Building a superpotential for a rounded cone in four dimensions, one function at a time

In the continuum in four dimensions, H = −∇² + V(r) (ħ = 1, mass ½), with V(r) = 0.2√(1 + r²). Bound the lowest level E with ℓ = 0 and with ℓ = 2 by factorizing H. Errors are relative to the kinetic energy.

Bounds are rounded outwards (lower ones down, upper ones up). Errors come from the printed numbers, unless stated otherwise.

For ℓ = 0 and any φ(r), let A = d/dr − 3/(2r) + φ. On reduced radial functions H = A†A + L, where L = V + φ′ + 3φ/r − φ², so E ≥ inf L (Barta), as A†A ≥ 0. If the solution of Au = 0 has a finite norm and energy, it gives the upper bound ⟨L⟩. Maximizing inf L is a convex problem. Of 32 candidate terms, each step adds the one that does best and can be rounded and proved in interval arithmetic, with near ties going to the shorter formula. A few of the others, picked by rank, are compared with it, using unrounded and uncertified optima. The tables give each step's bounds, L at a few radii, and the time to round and prove the lower bound. Errors are measured from the middle of the node count's interval.

1. Alone, r/√(25 + r²) leaves an error of 5.8%. Using r e^(−0.1r) instead would make it about the same, and using r e^(−0.01r²) instead would make it 2.2 times as large. With φ = r/√(25 + r²), L = 0.2√(1 + r²) + 4/√(25 + r²) − r²/(25 + r²) − r²/(25 + r²)^(3/2) ≥ 0.998, tightest at r ≈ 4.0. Here u = r^(3/2) exp(−√(25 + r²)).
2. Adding r e^(−r²) removes 22% of the error. That gain would be 88% as large with e^(−r), 76% with √r and 54% with r/√(1 + r²). With φ = 0.97r/√(25 + r²) + 0.008r e^(−r²), L = 0.2√(1 + r²) + 3.88/√(25 + r²) − 0.9409r²/(25 + r²) − 0.97r²/(25 + r²)^(3/2) + 0.032e^(−r²) − 0.016r²e^(−r²) − 0.01552r²e^(−r²)/√(25 + r²) − 0.000064r²e^(−2r²) ≥ 1.002, tightest at r ≈ 3.6. Here u = r^(3/2) exp(0.004e^(−r²) − 0.97√(25 + r²)).
3. Adding r e^(−0.04r²) removes 45% of the error. That gain would be 85% as large with r/√(100 + r²), under 1% with e^(−r) and under 1% with a constant. With φ = 1.1r/√(25 + r²) + 0.02r e^(−r²) − 0.027r e^(−0.04r²), φ′ = 27.5/(25 + r²)^(3/2) + 0.02(1 − 2r²)e^(−r²) + 0.00108(2r² − 25)e^(−0.04r²) and L ≥ 1.0086, tightest at r ≈ 1.2 and 4.2.
4. Adding r/√(4 + r²) removes 91% of the error. That gain would be 99% as large with r e^(−0.5r). With φ = 1.094r/√(25 + r²) + 0.002r e^(−r²) − 0.0634r e^(−0.04r²) + 0.09365r/√(4 + r²), φ′ = 27.35/(25 + r²)^(3/2) + 0.002(1 − 2r²)e^(−r²) + 0.002536(2r² − 25)e^(−0.04r²) + 0.3746/(4 + r²)^(3/2) and L ≥ 1.01581, tightest at r ≈ 1.6 and 4.9.
5. Adding r e^(−0.01r²) removes 40% of the error. That gain would be 65% as large with r/(100 + r²). With φ = 1.36r/√(25 + r²) + 0.004r e^(−r²) − 0.066r e^(−0.04r²) + 0.0734r/√(4 + r²) − 0.04148r e^(−0.01r²), φ′ = 34/(25 + r²)^(3/2) + 0.004(1 − 2r²)e^(−r²) + 0.00264(2r² − 25)e^(−0.04r²) + 0.2936/(4 + r²)^(3/2) + 0.0008296(r² − 50)e^(−0.01r²) and L ≥ 1.01609, tightest at r ≈ 1.3, 3.2 and 5.5.

A validated node count gives 1.01651164 < E < 1.01651165, with a kinetic energy near 0.317.
step | lower | error | upper | error | L(0.8) | L(2) | L(3.2) | L(4.7) | L(7) | time
1 | 0.998 | 5.8% | 1.0176 | 0.34% | 1.016 | 1.026 | 1.005 | 1.006 | 1.140 | 20 ms
2 | 1.002 | 4.6% | 1.0187 | 0.69% | 1.005 | 1.012 | 1.003 | 1.019 | 1.168 | 40 ms
3 | 1.0086 | 2.5% | 1.01681 | 0.094% | 1.0184 | 1.0180 | 1.0140 | 1.0108 | 1.0865 | 70 ms
4 | 1.01581 | 0.22% | 1.016543 | 0.0099% | 1.01640 | 1.01583 | 1.01603 | 1.01587 | 1.0353 | 0.1 s
5 | 1.01609 | 0.13% | 1.0165167 | 0.0016% | 1.01733 | 1.01671 | 1.01611 | 1.01638 | 1.02253 | 0.2 s

Refitting without one term multiplies the final unrounded error by 9.2 (r/√(25 + r²)), 2.4 (r e^(−r²)), 25 (r e^(−0.04r²)), 7.7 (r/√(4 + r²)) and 1.7 (r e^(−0.01r²)). At step 5 the dual optimum (uncertified), the lowest-energy distribution that these terms can't rule out, puts probabilities 0.15, 0.65 and 0.20 at r ≈ 1.3, 3.1 and 5.6. Its ⟨r⟩ ≈ 3.33 and ⟨V⟩ ≈ 0.700 compare with the true 3.33 and 0.699.

For ℓ = 2, L = V + φ′ + 7φ/r − φ².

1. Alone, r e^(−0.05r) leaves an error of 2.3%. Using r/(100 + r²) instead would make it 2.5 times as large, and using √r instead would make it 2.9 times as large. With φ = 0.1784r e^(−0.05r), L = 0.2√(1 + r²) + 1.4272e^(−0.05r) − 0.00892r e^(−0.05r) − 0.03182656r²e^(−0.1r) ≥ 1.601, tightest at r ≈ 0.74 and 7.0.
2. Adding e^(−r) removes 73% of the error. That gain would be 99% as large with r e^(−r). With φ = 0.1744r e^(−0.05r) + 0.1e^(−r), L = 0.2√(1 + r²) + 1.3952e^(−0.05r) − 0.00872r e^(−0.05r) − 0.03041536r²e^(−0.1r) + 0.7e^(−r)/r − 0.1e^(−r) − 0.03488r e^(−1.05r) − 0.01e^(−2r) ≥ 1.6099, tightest at r ≈ 2.8 and 5.7.
3. Adding r e^(−0.01r²) removes 43% of the error. That gain would be 85% as large with r/(100 + r²). With φ = 0.188r e^(−0.05r) + 0.2e^(−r) − 0.01294r e^(−0.01r²), φ′ = 0.0094(20 − r)e^(−0.05r) − 0.2e^(−r) + 0.0002588(r² − 50)e^(−0.01r²) and L ≥ 1.6113, tightest at r ≈ 3.3 and 6.7.

A validated node count gives 1.61313 < E < 1.61314, with a kinetic energy near 0.525.
step | lower | error | upper | error | L(2) | L(3.9) | L(5.3) | L(6.8) | L(10) | time
1 | 1.601 | 2.3% | u ∉ L² | – | 1.618 | 1.623 | 1.611 | 1.602 | 1.651 | 20 ms
2 | 1.6099 | 0.62% | u ∉ L² | – | 1.6194 | 1.6114 | 1.6102 | 1.6128 | 1.6844 | 60 ms
3 | 1.6113 | 0.35% | u ∉ L² | – | 1.6430 | 1.6122 | 1.6127 | 1.6114 | 1.6427 | 90 ms

At step 3 the dual optimum (uncertified), the lowest-energy distribution that these terms can't rule out, puts probabilities 0.39 and 0.61 at r ≈ 3.34 and 6.60. Its ⟨r⟩ ≈ 5.33 and ⟨V⟩ ≈ 1.09 compare with the true 5.34 and 1.09.